Temple's bound by hand for the lowest Pᵉ level of charges −2, −1, +4 with masses 1, 1, ∞

Particles 1, 2 and 3 have charges −2, −1, +4 and masses 1, 1, ∞, and move in continuous space. With ħ = 1,
H = p₁²/2 + p₂²/2 − 8/r₁ − 4/r₂ + 2/r₁₂,
where r₁ and r₂ are measured from particle 3.
The Pᵉ sector has L = 1 and even parity. It has no s orbitals, so its continuum starts at E∞ = −8, the 2p energy of the pair (1, 3). Enclose its lowest level E₁ with a single exponential, relative to the binding energy B = E∞ − E₁.

Bounds are rounded outwards (lower ones down, upper ones up). Gaps and the final percentages come from the printed numbers.

The next level. Removing the positive term 2/r₁₂ lowers the first levels to −10 (2p2p), −80/9 (2p3p), −8.5 (2p4p) and −8.32 (2p5p). On 2p2p, 2p3p and 2p4p, r₁₂ has the matrix D ≈ [1.4172, −0.40597, −0.16512; −0.40597, 3.2027, −0.91836; −0.16512, −0.91836, 5.7946], and by Cauchy–Schwarz 1/r₁₂ is at least the operator that is D⁻¹ on them and 0 elsewhere (Bazley's projection). Adding 2D⁻¹ to their energies gives [−8.5201, 0.2092, 0.0753; 0.2092, −8.2051, 0.1143; 0.0753, 0.1143, −8.1346], with eigenvalues −8.6250, −8.2542 and −7.9805. 2p5p and the higher states stay put, so, rounding down, E₂ ≥ −8.32. With no level in between, (H − E₁)(H + 8.32) ≥ 0, which is Temple's E₁ ≥ ⟨H⟩ − σ²/(−8.32 − ⟨H⟩) for a state with ⟨H⟩ < −8.32 and variance σ².

An uncorrelated function. Take φ = A exp(−4r₁ − 0.7r₂), with wⱼ = xⱼ + iyⱼ, A = w₁z₂ − z₁w₂ and θᵢ the angle at particle i:
Hφ/φ = −8.245 − 2.6/r₂ + 2/r₁₂.
Here ⟨1/r₂⟩ = 0.35 and ⟨1/r₁₂⟩ ≈ 0.3404147, so ⟨H⟩ ≈ −8.2450 − 0.9100 + 0.6808 = −8.4742, which rounds up to −8.474. Also ⟨1/r₁₂²⟩ ≈ 0.1515964, ⟨1/r₂²⟩ = 49/300 and ⟨1/(r₂r₁₂)⟩ ≈ 0.1538878. The covariances of 1/r₂ and 1/r₁₂ are
[0.0408333, 0.0347427; 0.0347427, 0.0357142].
Weighted by the coefficients in Hφ/φ, the diagonal gives 0.27603 + 0.14286 and the cross terms −0.36132, so σ² ≈ 0.05757. Subtracting 0.05757/0.154 gives −8.848 ≤ E₁ ≤ −8.474.

A correlated function. Take φ = A exp(−4r₁ − 0.8r₂ + 0.05r₁₂):
Hφ/φ = −8.3225 − 2.4/r₂ + 1.8/r₁₂ + 0.2 cos θ₁ + 0.04 cos θ₂.
Here ⟨1/r₂⟩ ≈ 0.3758, ⟨1/r₁₂⟩ ≈ 0.3626, ⟨cos θ₁⟩ ≈ 0.1938 and ⟨cos θ₂⟩ ≈ 0.9689, so ⟨H⟩ ≈ −8.3225 − 0.9019 + 0.6527 + 0.0388 + 0.0388 = −8.4941, which rounds up to −8.494. The covariances of 1/r₂, 1/r₁₂, cos θ₁ and cos θ₂ are
[0.04734, 0.03913, 0.01957, −0.008262; 0.03913, 0.03994, −0.001453, −0.007263; 0.01957, −0.001453, 0.1935, −0.003632; −0.008262, −0.007263, −0.003632, 0.003697].
Weighted by the coefficients in Hφ/φ, the diagonal gives 0.2727 + 0.1294 + 0.0077 + 0.000006 and the cross terms −0.3574, so σ² ≈ 0.0524. Subtracting 0.0524/0.174 gives −8.796 ≤ E₁ ≤ −8.494.

For scale, a separate calculation with 91 Hylleraas terms gives −8.578179 ≤ E₁ ≤ −8.578143, whose upper end gives B ≈ 0.578. These are several choices of exp(−αr₁ − βr₂ + γr₁₂), some tuned on a coarse grid:
choice | α, β, γ | E₁ ≤ | σ² | E₁ ≥ | gap/B
hydrogenic | 4, 2, 0 | −8.304 | 0.740 | none, as ⟨H⟩ > −8.32 | –
tuned for ⟨H⟩ at γ = 0 | 4, 1.2, 0 | −8.563 | 0.125 | −9.078 | 0.89
tuned for Temple at γ = 0 | 4, 0.7, 0 | −8.474 | 0.05757 | −8.848 | 0.65
tuned for ⟨H⟩ | 4, 1.3, 0.1 | −8.571 | 0.06304 | −8.823 | 0.44
tuned for Temple | 4, 0.8, 0.05 | −8.494 | 0.0524 | −8.796 | 0.52
exact cusps | 4, 2, 0.5 | −8.4569 | 0.597 | −12.82 | 7.5

One more term, ψ = (1 + t f) A exp(−4r₁ − 0.8r₂ + 0.05r₁₂), with t chosen for the lower bound:
f | t | E₁ ≤ | σ² | E₁ ≥ | gap/B
r₁r₂ cos θ₃ | 0.0046 | −8.494 | 0.0515 | −8.790 | 0.51
The table leaves out f = r₁₂, r₁₂², (r₁ − r₂)², r₁r₂, r₁, r₂, r₂² and (r₁₂ − r₂), each of which removes under 3% of the lower bound's error. For f = r₁r₂ cos θ₃, in Lehmann's form, E₁ ≥ −8.32 + ‖(H + 8.32)ψ‖²/⟨ψ|H + 8.32|ψ⟩ ≈ −8.32 − (0.08280 − 0.4122t + 43.88t²)/(0.1742 + 0.03815t − 6.785t²), which at t = 0.0046 is at least −8.790.

Measured from −8.578143, that function's upper bound is 15% of B higher and its lower bound 37% lower, against 250% without repulsion. Bazley's small matrix itself gives E₁ ≥ −8.626, which is 8.3% lower, and so beats every Temple bound from these one- and two-term functions.